Closed-form bounds for terrylene in the Hubbard model

The molecule is C₃₀H₁₆, with the SMILES c1cc2cccc3c4ccc5c6cccc7cccc(c8ccc(c(c1)c23)c4c85)c76. Its 30 carbons, numbered in that order, have one π orbital each, and the 37 bonds are 1–2–…–26, 28–29, 1–26, 3–27, 7–27, 8–28, 11–29, 12–30, 16–30, 20–30, 21–29, 24–28 and 25–27. The Hamiltonian is H = −t Σ hᵢⱼ + U Σ nᵢ↑nᵢ↓, where hᵢⱼ = Σσ (c†ᵢσ cⱼσ + h.c.) hops along a bond. Here t = 1 and U = 6, so energies are in units of t.

We bracket E₀, the lowest energy of this finite lattice model with 30 π electrons, from the bond graph and its spectrum. Working figures are rounded, while bounds come from interval arithmetic.

Bounds are rounded outwards (lower ones down, upper ones up), and working figures to the nearest. Gaps and percentages come from the printed bounds, and a percentage after “at least” is rounded down.

The graph is bipartite, with the 15 atoms 1, 3, 5, 7, 9, 11, 13, 15, 17, 19, 21, 23, 25, 28 and 30 on one sublattice and 15 on the other, so by Lieb's theorem the ground state has spin 0. Its adjacency matrix A has no zero eigenvalues, and the eigenvalues are ±x, where y = x² solves y¹⁵ − 37y¹⁴ + 608y¹³ − … − 729 = 0. So x = 2.661418, 2.455024, 2.129903, 1.941884, 1.770912, 1.717095, 1.497021, 1.270286, 1.136129, 1 (three times), 0.889487, 0.709210 and 0.241073. Dropping the repulsion gives E₀ ≥ −2Σx ≥ −42.839.

At half filling the repulsion equals 3Σ(nᵢ − 1)². Give each atom all of its repulsion and half of each hop. Its d neighbours act as one orbital with hopping √d/2, so that star's lowest energy is 1.5 − √(2.25 + d). With 16 of degree 2 and 14 of degree 3, E₀ ≥ −16×0.5616 − 14×0.7913 = −20.0638.

Langer and Mattis's bound splits H − 45 by spin, into two copies of Tσ + 1.5Σsᵢ(nᵢσ − ½), where Tσ is one spin's hopping and sᵢ = 2nᵢ,−σ − 1 = ±1 is conserved. With s the diagonal matrix of those signs, each is at least −½tr√(A² + 2.25 − 1.5(As + sA)). Changing sign on one sublattice reverses only the last term, so by concavity it can be dropped:
E₀ ≥ 45 − tr√(A² + 2.25) ≈ 45 − 2(3.0550 + 2.8770 + 2.6051 + 2.4538 + 2.3208 + 2.2800 + 2.1192 + 1.9656 + 1.8817 + 3×1.8028 + 1.7439 + 1.6592 + 1.5192) = −18.7778, and the certified bound is E₀ ≥ −18.778.

For upper bounds, let the two spins fill the negative levels of −A with opposite staggered potentials ±Δ. At Δ = 2.6, with ω = √(x² + Δ²), each eigenvalue ±x contributes −x²/ω to the hopping energy and Δ/ω to the total staggered moment.

x | eigenvalues | ω | x²/ω | Δ/ω
2.661418 | 2 | 3.720638 | 1.903745 | 0.698805
2.455024 | 2 | 3.575911 | 1.685485 | 0.727087
2.129903 | 2 | 3.361025 | 1.349733 | 0.773574
1.941884 | 2 | 3.245137 | 1.162020 | 0.801199
1.770912 | 2 | 3.145811 | 0.996922 | 0.826496
1.717095 | 2 | 3.115833 | 0.946269 | 0.834448
1.497021 | 2 | 3.000179 | 0.746979 | 0.866615
1.270286 | 2 | 2.893722 | 0.557630 | 0.898497
1.136129 | 2 | 2.837391 | 0.454921 | 0.916335
1.000000 | 6 | 2.785678 | 0.358979 | 0.933345
0.889487 | 2 | 2.747942 | 0.287920 | 0.946163
0.709210 | 2 | 2.694991 | 0.186635 | 0.964753
0.241073 | 2 | 2.611152 | 0.022257 | 0.995729

The hopping energy is −22.754906, and the moment per atom is m = 0.8699824. Each atom's double occupancy is (1 − mᵢ²)/4, and uneven moments only lower the total, so this spin-density wave's repulsion is at most 45(1 − m²) ≈ 10.940878, and E₀ ≤ −11.814. A self-consistent unrestricted determinant reaches −11.835, with |n↑ − n↓| = 0.89 (1, 2, 4, 5, 6, 9, 10, 13, 14, 15, 17, 18, 19, 22, 23, 26), 0.85 (27, 30) and 0.84 (3, 7, 8, 11, 12, 16, 20, 21, 24, 25, 28, 29) on the atoms in brackets.

A product of singlets puts the six-electron ground state on the hexagons {1, 2, 3, 25, 26, 27}, {8, 9, 10, 11, 28, 29} and {12, 13, 14, 15, 16, 30} (at most −2.6485 each) and the two-electron one on 4–5, 6–7, 17–18, 19–20, 21–22 and 23–24 (3 − √13 = −0.60555 each). The other 13 bonds average to zero, so E₀ ≤ −11.578.

With the unrestricted determinant, −18.778 ≤ E₀ ≤ −11.835, a gap of 59% of that state's binding energy from separate atoms. A matrix-product state of bond dimension 200 reaches −14.765, so at least 42% of that gap is on the upper side. Redoing the closed-form constructions at other U, with Δ retuned (to 0, the free determinant, for U ≤ 2), gives:

U | E₀ ≥ | ≤ spin-density wave | ≤ product of singlets | gap to the best of these
0.5 | −39.318 | −39.088 | −32.418 | 0.59%
1 | −36.217 | −35.338 | −29.172 | 2.5%
2 | −31.035 | −27.838 | −23.644 | 11%
4 | −23.637 | −16.910 | −15.976 | 40%
8 | −15.428 | −9.022 | −8.977 | 71%
16 | −8.733 | −4.595 | −4.658 | 87%